A lower bound from overlapping impurity models for a C₁₂H₁₂ hydrocarbon with one pentagon in the Hubbard model

The molecule is C₁₂H₁₂, with the SMILES C=CC=CC1=CC(=CC=C)C=C1. Its 12 carbons, numbered in that order, have one π orbital each, and the 12 bonds are 1–2–…–10, 11–12, 5–12 and 7–11. The Hamiltonian is H = −Σ tᵢⱼhᵢⱼ + U Σ nᵢ↑nᵢ↓, where hᵢⱼ = Σσ (c†ᵢσ cⱼσ + h.c.) hops along a bond. The hopping tᵢⱼ is 0.9 on 2–3, 4–5, 5–12, 6–7, 7–11 and 8–9, and 1.1 on the other bonds, with U = 1.

We bound E₀, the lowest energy of this finite lattice model with 12 π electrons, by writing H as small impurity models plus free electrons.

Bounds are rounded outwards (lower ones down, upper ones up). Gaps and their percentages come from the printed numbers.

The Hückel levels are −2.227, −1.736, −1.468, −1.024, −0.764, −0.495, 0.259, 0.744, 1.281, 1.508, 1.907 and 2.016, so 12 free electrons close a shell below a gap of 0.754. The best determinant found gives −12.4152 and a Lanczos vector of spin 0 over 853,776 determinants gives E₀ ≤ −12.6553. The difference, 0.2401, serves as the correlation energy.

Let P be the spin-summed density matrix of free electrons at a temperature τ. For τ = 0.2, the best of seven tried for single atoms, the chemical potential is −0.09 and the occupations, each rounded from its full value, are over 1.99 (×3), 1.98, 1.93, 1.76, 0.29, 0.03 and under 0.01 (×4). In P, atom i is tied to just one other orbital, its bath fᵢ ∝ Σ Pᵢⱼcⱼ over j ≠ i. Since n↑n↓ = 0.5(n − 1)² + 0.5(n − 1), we take from H, for each atom, the two-orbital piece 0.5(nᵢ − 1)² − vΣσ(c†ᵢσfᵢσ + h.c.) + a(nᵢ − 1) + b(Σσ f†ᵢσfᵢσ − 1), with fᵢ normalized. What remains has no interaction, and the lowest energies of all the parts add up to a lower bound, although the fᵢ overlap. A piece's lowest energy is taken over all electron numbers. Below, fᵢ is row i of 100P, rounded and without its smallest entries; v, a and b are tuned; and the slack is the piece's mean in the trial state less its bound.

atom | fᵢ ∝ | v | a | b | energy ≥ | slack
1 | 88c₂ − 29c₄ + 12c₆ − 6c₈ + 5c₁₂ + 3c₁₀ | 0.23 | 0.18 | 0.18 | −0.2736 | 0.025
2 | 88c₁ + 43c₃ − 8c₅ + 4c₁₁ + 3c₇ | 0.49 | 0.15 | 0.17 | −0.7616 | 0.010
3 | 80c₄ + 43c₂ − 21c₆ − 10c₁₂ + 9c₈ − 6c₁₀ + 3c₇ + 3c₁₁ | 0.27 | 0.2 | 0.23 | −0.3454 | 0.028
4 | 80c₃ + 43c₅ − 29c₁ − 10c₁₁ − 8c₇ + 3c₈ + 3c₉ + 3c₁₂ | 0.31 | 0.22 | 0.24 | −0.4187 | 0.023
5 | 70c₆ + 43c₄ + 42c₁₂ − 18c₈ + 10c₁₀ − 8c₂ − 8c₇ − 8c₁₁ | 0.34 | 0.24 | 0.32 | −0.4769 | 0.028
6 | 70c₅ + 46c₇ − 22c₁₁ − 21c₃ + 12c₁ − 12c₁₂ + 9c₈ − 9c₉ − 6c₁₀ | 0.25 | 0.17 | 0.21 | −0.3096 | 0.033
7 | 69c₈ + 46c₆ + 41c₁₁ − 24c₁₀ − 8c₄ − 8c₅ − 8c₁₂ + 3c₂ + 3c₃ | 0.48 | 0.41 | 0.46 | −0.7428 | 0.016
8 | 69c₇ + 47c₉ − 21c₁₂ − 18c₅ + 9c₃ + 9c₆ + 9c₁₁ + 8c₁₀ − 6c₁ + 3c₄ | 0.24 | −0.04 | −0.23 | −0.3053 | 0.037
9 | 86c₁₀ + 47c₈ − 9c₆ − 8c₁₁ + 3c₄ + 3c₁₂ | 0.53 | 0.35 | 0.28 | −0.8405 | 0.011
10 | 86c₉ − 24c₇ + 12c₁₂ + 10c₅ + 8c₈ − 6c₃ − 6c₆ − 6c₁₁ + 3c₁ | 0.23 | 0.03 | −0.14 | −0.2835 | 0.028
11 | 81c₁₂ + 41c₇ − 22c₆ − 10c₄ + 9c₈ − 8c₅ − 8c₉ − 6c₁₀ + 4c₂ + 3c₃ | 0.4 | −0.05 | 0.07 | −0.5928 | 0.016
12 | 81c₁₁ + 42c₅ − 21c₈ − 12c₆ + 12c₁₀ − 10c₃ − 8c₇ + 5c₁ + 3c₄ + 3c₉ | 0.53 | 0.19 | 0.3 | −0.8426 | 0.011

The 12 pieces add up to at least −6.1933. H's one-body matrix less theirs has eigenvalues e = −1.937, −1.392, −0.958, −0.625, −0.291, −0.289, −0.285, −0.283, 0.098, 0.281, 0.728 and 0.812, and the remainder is Σ e(n − 1) over those orbitals. With 12 electrons Σ e(n − 1) is at least −6.843, so E₀ ≥ −6.843 − 6.1933 = −13.0363. The 12 pieces' slacks add up to 0.266, which is 70% of the 0.381 between this and the upper bound. The pieces take so much hopping that the gap at the Fermi level shrinks from 0.754 to almost nothing in the remainder.

With P unrounded, τ sets how far the baths reach. A piece can also be a bond with its baths (orthogonalized to it and each other), any one-body terms and tuned shares of U. Each bound is found and verified in about 0.3 s for atoms and 1.1 s for bonds, and gaps are shares of the correlation energy.

τ | neighbours' share of Σ Pᵢⱼ², i ≠ j | E₀ ≥ from 12 atoms | gap | E₀ ≥ from 12 bonds | gap
0.1 | 88% | −13.0414 | 161% | −12.7443 | 37%
0.2 | 91% | −13.0077 | 147% | −12.7731 | 49%
0.3 | 94% | −13.0248 | 154% | −12.7783 | 51%
0.5 | 97% | −13.1348 | 200% | −12.7691 | 47%
0.7 | 99% | −13.2768 | 259% | −12.7842 | 54%
1 | 99.5% | −13.4084 | 314% | −12.8114 | 65%
2 | >99.9% | −13.5398 | 368% | −12.8438 | 79%

At τ = 0.1, the 14 connected triples with their baths (up to six orbitals, 46 s) give E₀ ≥ −12.6751, a gap of 8.2%. Without baths, the bounds and gaps are −15.3372 (1117%) for atoms, −14.1332 (616%) for bonds, −13.3484 (289%) for triples and −12.9763 (134%) for connected sets of four. At best, −12.6751 ≤ E₀ ≤ −12.6553. At other U, the best of those temperatures give:

U | best determinant | E₀ ≤ | τ | E₀ ≥ from atoms | gap | τ | E₀ ≥ from bonds | gap
0.5 | −13.920 | −13.980 | 0.1 | −14.080 | 167% | 0.1 | −14.005 | 42%
2 | −9.409 | −10.372 | 0.5 | −11.283 | 95% | 0.7 | −10.629 | 27%
4 | −5.407 | −7.171 | 1 | −8.708 | 87% | 1 | −7.582 | 23%
8 | −2.796 | −4.138 | 2 | −5.531 | 104% | 2 | −4.452 | 23%